Stretching zero-point energy of bromoacetonitrile

Consider the 5 bonds of bromoacetonitrile (SMILES N#CCBr), leaving out all other motion: 1 is C–Br (1.966 Å, a = 1.57 Å⁻¹); 2 is C–C (1.454 Å, a = 1.85 Å⁻¹); 3 is C–N (1.159 Å, a = 2.15 Å⁻¹); 4 and 5 are C–H (1.098 Å, a = 1.95 Å⁻¹). With Δrᵢ a bond's extension and aᵢ its Morse parameter, let xᵢ = aᵢΔrᵢ ∈ ℝ, pᵢ = −i∂/∂xᵢ and yᵢ = 1 − exp(−xᵢ). Wilson's kinetic matrix and B3LYP/def2-SVP force constants, rounded and without couplings under 0.4%, give symmetric matrices g and f. In cm⁻¹, H = p·gp + y·fy, with

p·gp = 3.99p₁² + 9.62p₂² + 12.1p₃² + 68.9(p₄² + p₅²) − 3.1p₁p₂ − 2.5(p₁p₄ + p₁p₅) − 11p₂p₃ − 3.6(p₂p₄ + p₂p₅ + p₄p₅),
y·fy = 27100y₁² + 40400y₂² + 109000y₃² + 35800(y₄² + y₅²) + 5300y₁y₂ − 1100y₁y₃ + 740(y₁y₄ + y₁y₅) + 1900y₂y₃ + 1500(y₂y₄ + y₂y₅) + 330y₄y₅.

Bound its lowest eigenvalue E. All claims are about this model, not about experiment.

Bounds, including any figure marked "at least", are rounded outwards (lower ones down, upper ones up); within lower bounds, ε and d·η/2 are rounded up, and the bonds' energies down. The percentages below come from the printed numbers.

Uncoupled, each bond would be a Morse oscillator with energy √(gᵢᵢfᵢᵢ) − gᵢᵢ/4, in all 327.832 + 621.011 + 1145.409 + 2·1553.323 = 5200.898. Since |2gᵢⱼpᵢpⱼ| ≤ ε(gᵢᵢpᵢ² + gⱼⱼpⱼ²) for ε = |gᵢⱼ|/√(gᵢᵢgⱼⱼ), and likewise for f, paying for the cross terms leaves the shares (0.597, 0.099, 0.49, 0.827, 0.827) of the gᵢᵢ and (0.884, 0.864, 0.974, 0.963, 0.963) of the fᵢᵢ. So E ≥ 238.28 + 182.08 + 791.9 + 2·1387.33 = 3986.92, and with one quantum in bond 2 the next level is at least 4349.68.

Completing a square with any vector field F(x) gives p·gp ≥ div F − F·g⁻¹F. Take F = N(y − η) for a matrix N with diagonal d, so that div F = Σdᵢ(1 − yᵢ), and put η = f⁻¹d/2. What remains is a quadratic form, and

E ≥ tr N − d·η/2 whenever f − Nᵀg⁻¹N ⪰ 0.

For N = diag(204.7, 291.7, 811.1, 1470.1, 1470.1) that matrix has the pivots 15400, 26900, 21400, 2530, 6.43, and E ≥ 4247.7 − 32.12. The choice N = √(gf) makes the matrix vanish. Its trace is half the sum of the harmonic frequencies 614.8, 1031.5, 2392.4, 3105.9, 3174.5, which before their rounding is at least 5159.53. It has d = (317.69, 575.59, 1127.05, 1569.60, 1569.60) and η = (0.00480, 0.00588, 0.00514, 0.0216, 0.0216), whose unrounded values give d·η/2 ≤ 39.34.

From above, take the product of exp(−bᵢ(1 − mᵢ)xᵢ + bᵢyᵢ), with b = (82.41, 64.8, 94.91, 22.79, 22.79) and means ⟨y⟩ = m = (0.00495, 0.00646, 0.00524, 0.0216, 0.0216). Its energy is 2580.78 (kinetic) + 2581.48 (variances) + 39.68 (m·fm). Ritz's method multiplies it by polynomials in y. Each distance below is to the best opposite bound, 5120.19 or 5120.41, relative to the anharmonic correction 39.34.

method | bound | distance | time
N diagonal | ≥ 4215.58 | 2300% | 30 ms
N on bonds that meet (19 entries) | ≥ 5094.6 | 66% | 30 ms
N full (25 entries) | ≥ 5120.19 | 0.56% | 9 ms
degree 0 (1 function) | ≤ 5202.0 | 208% | 30 ms
degree 2 (21 functions) | ≤ 5125.9 | 15% | 30 ms
degree 4 (126 functions) | ≤ 5120.82 | 1.6% | 40 ms
degree 6 (462 functions) | ≤ 5120.44 | 0.64% | 50 ms
degree 8 (1287 functions) | ≤ 5120.41 | 0.56% | 100 ms

Temple's inequality cannot start, since 4349.68 is 771 below the trial energy. So 5120.19 ≤ E ≤ 5120.41 for bromoacetonitrile, and the uncoupled value is too high by at least 80.

Forcing some entries of N to zero, and maximizing its trace again, shows what the 5 kinds of pair with the largest |NᵢⱼNⱼᵢ| are worth; the loss is the fall in the lower bound. Couplings are relative to the geometric mean of the diagonal, and the correlation of the y's is the Ritz state's.

pairs | bonds | in g | in f | correlation | loss
(2,3) | C–C, C–N | −0.510 | 0.014 | −0.270 | 440
(1,2) | C–Br, C–C | −0.250 | 0.080 | −0.176 | 80
(2,4) (2,5) | C–C, C–H | −0.070 | 0.020 | −0.042 | 43
(4,5) | C–H, C–H | −0.026 | 0.005 | −0.015 | 34
(1,3) | C–Br, C–N | 0 | −0.010 | −0.007 | 24

For other masses, recalculate the full N, and the Ritz value at degree 8 with b and m adapted to the new g. A deuteron on bond 4 makes g₄₄ = 37.12 and 4707.82 ≤ E ≤ 4708.04.

Gaps and ratios use the printed bounds unless stated. Intermediate decimals and uncertified values are each rounded from full precision. The final lower bound is that of the full N, kept to eight decimals.